Ten strictly correlated electrons in a dome-shaped dot with a dome-shaped core

In the continuous plane, ten electrons have a density ρ that is the sum of a part ∝ (1 − r²/4)^(3/2) for r < 2, holding 2, and a part ∝ (1 − r²/100) for r < 10, holding 8. Pairs at distance d repel with w = 1/√(d² + 1). V is the least mean repulsion of any plan, a joint distribution of the 10 positions with density ρ.

Bounds on V are rounded outwards (lower ones down, upper ones up), and percentages come from the printed numbers unless stated otherwise.

A first bound uses only ∫r²ρ = 2·(8/7) + 8·(100/3) = 5648/21. As Σ_{i<j} d² = 10Σ|r_i|² − |Σr_i|², the mean d² of the 45 pairs is at most (2/9)·(5648/21) ≈ 59.8, and since w is falling and convex in d², V is at least 45 times w at that d²: V ≥ 5.77.

Upper bounds. The mean number N(r) within r is 1, 2, … at r = 0.904, 1.44, 2.54, 3.66, 4.58, 5.41, 6.23, 7.07, 8.04. Cut ρ into 2000 thin annuli of equal weight, deal them into 200 equally likely configurations, optimize each one's angles and rotate it at random. Placing electrons at N(r) = t, 1 + t, 2 + t, … for 0 < t < 1 gives V ≤ 7.8139, the zigzag t, 2 − t, 2 + t, 4 − t, 4 + t, … gives 7.7809, and annealing the deal gives 7.7758 (7 s).

Lower bounds. Suppose w ≥ g = u(r) + u(r′) + Σ_{l≤L} K_l(r, r′) cos lθ at all radii and mutual angles θ, where each kernel K_l is positive semidefinite. Summed over all pairs and self-pairs, its term is a sum of squared multipole moments, which average at least those of ρ (zero for l > 0). So V ≥ 9∫ρu + ½∬ρρK₀ − ½Σ∫ρK_l(r, r). A semidefinite program finds g in 18 radial splines, and interval arithmetic checks it everywhere, lowering it slightly where needed. Gaps to the best plan are relative to its repulsion:
L | unknowns | V ≥ | gap | time | g at r = r′ = 4.6
0 | 171 | 6.2255 | 20% | 5 s | 0.108
1 | 342 | 7.4060 | 4.8% | 6 s | 0.150 + 0.057 cos θ
2 | 513 | 7.6841 | 1.2% | 7 s | 0.173 + 0.088 cos θ + 0.023 cos 2θ
3 | 684 | 7.7545 | 0.27% | 10 s | 0.185 + 0.106 cos θ + 0.036 cos 2θ + 0.009 cos 3θ
4 | 855 | 7.7677 | 0.10% | 9 s | 0.191 + 0.115 cos θ + 0.043 cos 2θ + 0.014 cos 3θ + 0.003 cos 4θ
6 | 1197 | 7.7684 | 0.095% | 14 s | 0.192 + 0.116 cos θ + 0.044 cos 2θ + 0.014 cos 3θ + 0.003 cos 4θ
Terms of g under 0.0005 in size are left out.

So 7.7684 ≤ V ≤ 7.7758. What follows is uncertified. In the best plan, multipole fluctuations account for 4% of the unrounded gap (l = 0), 8% (l = 1), 6% (l = 2), 4% (l = 3), 4% (l = 4), 2% (l = 5) and 2% (l = 6). The rest is any other l, w − g on the plan's pairs, and discretization.

The bound's derivative approximates the Kantorovich potential v = δV/δρ; a trap −v would balance the repulsion. The last three columns are averages over the best plan, for an electron at r and for the count within r:
r | N(r) | ρ | v − v(9.2) | outward force | distance to nearest neighbour | count's variance
0.38 | 0.20 | 0.43 | 1.74 | 0.19 | 1.6 | 0.16
0.68 | 0.60 | 0.38 | 1.67 | 0.26 | 1.7 | 0.24
1.2 | 1.57 | 0.25 | 1.51 | 0.32 | 1.7 | 0.24
1.9 | 2.56 | 0.061 | 1.29 | 0.31 | 2.0 | 0.25
3.2 | 3.55 | 0.046 | 0.936 | 0.24 | 3.0 | 0.25
4.1 | 4.46 | 0.042 | 0.737 | 0.21 | 3.5 | 0.25
5 | 5.50 | 0.038 | 0.563 | 0.18 | 4.1 | 0.29
5.8 | 6.48 | 0.034 | 0.427 | 0.16 | 4.6 | 0.39
6.6 | 7.45 | 0.029 | 0.306 | 0.14 | 5.1 | 0.43
7.5 | 8.47 | 0.022 | 0.186 | 0.12 | 5.7 | 0.25
8.5 | 9.38 | 0.014 | 0.0719 | 0.10 | 6.1 | 0.24
9.2 | 9.81 | 0.0078 | 0 | 0.094 | 6.7 | 0.15

How closely the rounded series for g follow w at r = r′ = 4.6 (rounded and not yet lowered, they can slightly exceed it):
θ | w | L = 1 | L = 2 | L = 4 | L = 6
15° | 0.640 | 0.205 | 0.278 | 0.351 | 0.354
30° | 0.387 | 0.199 | 0.261 | 0.311 | 0.313
45° | 0.273 | 0.190 | 0.235 | 0.259 | 0.261
60° | 0.212 | 0.179 | 0.206 | 0.212 | 0.213
75° | 0.176 | 0.165 | 0.176 | 0.175 | 0.176
90° | 0.152 | 0.150 | 0.150 | 0.151 | 0.151
105° | 0.136 | 0.135 | 0.130 | 0.135 | 0.135
120° | 0.125 | 0.122 | 0.118 | 0.125 | 0.125
150° | 0.112 | 0.101 | 0.108 | 0.111 | 0.112
180° | 0.108 | 0.093 | 0.108 | 0.108 | 0.109

Each program's dual is a relaxed pair distribution. In any plan 10 + 2⟨Σ_{i<j} cos lθ⟩ is a mean square, but these distributions need to keep it nonnegative only for l ≤ L:
l | L = 1 | L = 2 | L = 4 | L = 6 | plan
1 | 0.1 | 0.2 | 0.3 | 0.3 | 0.3
2 | −71 | 0.9 | 0.6 | 0.5 | 0.5
3 | 35 | −56 | 6 | 6 | 5
4 | 75 | 40 | 4 | 4 | 3
5 | −24 | 10 | −6 | 1.9 | 2.3
6 | −34 | 55 | 46 | 39 | 24

Some of the plan's configurations, as radii and angles from the outermost, with their repulsion before rounding:
8.6 at 0°, 7.8 at 111°, 6.1 at 232°, 5.6 at 292°, 5.4 at 173°, 4.5 at 56°, 2.7 at 346°, 1.9 at 124°, 1.5 at 237°, 0.27 at 26°: repulsion 7.79
8.4 at 0°, 7.1 at 97°, 6.9 at 280°, 6.2 at 162°, 5.2 at 222°, 3.8 at 45°, 3.1 at 324°, 2.0 at 130°, 1.2 at 236°, 0.47 at 27°: repulsion 7.79
8.5 at 0°, 7.7 at 170°, 6.5 at 283°, 6.5 at 104°, 4.6 at 225°, 4.1 at 49°, 2.9 at 331°, 2.3 at 146°, 0.99 at 247°, 0.62 at 53°: repulsion 7.74
9.0 at 0°, 7.6 at 86°, 6.1 at 260°, 6.0 at 199°, 4.9 at 140°, 4.1 at 317°, 3.6 at 39°, 1.5 at 226°, 1.2 at 115°, 0.74 at 340°: repulsion 7.80
8.4 at 0°, 8.0 at 176°, 6.5 at 286°, 6.4 at 107°, 4.4 at 229°, 4.3 at 51°, 2.8 at 333°, 2.5 at 151°, 0.85 at 248°, 0.72 at 61°: repulsion 7.73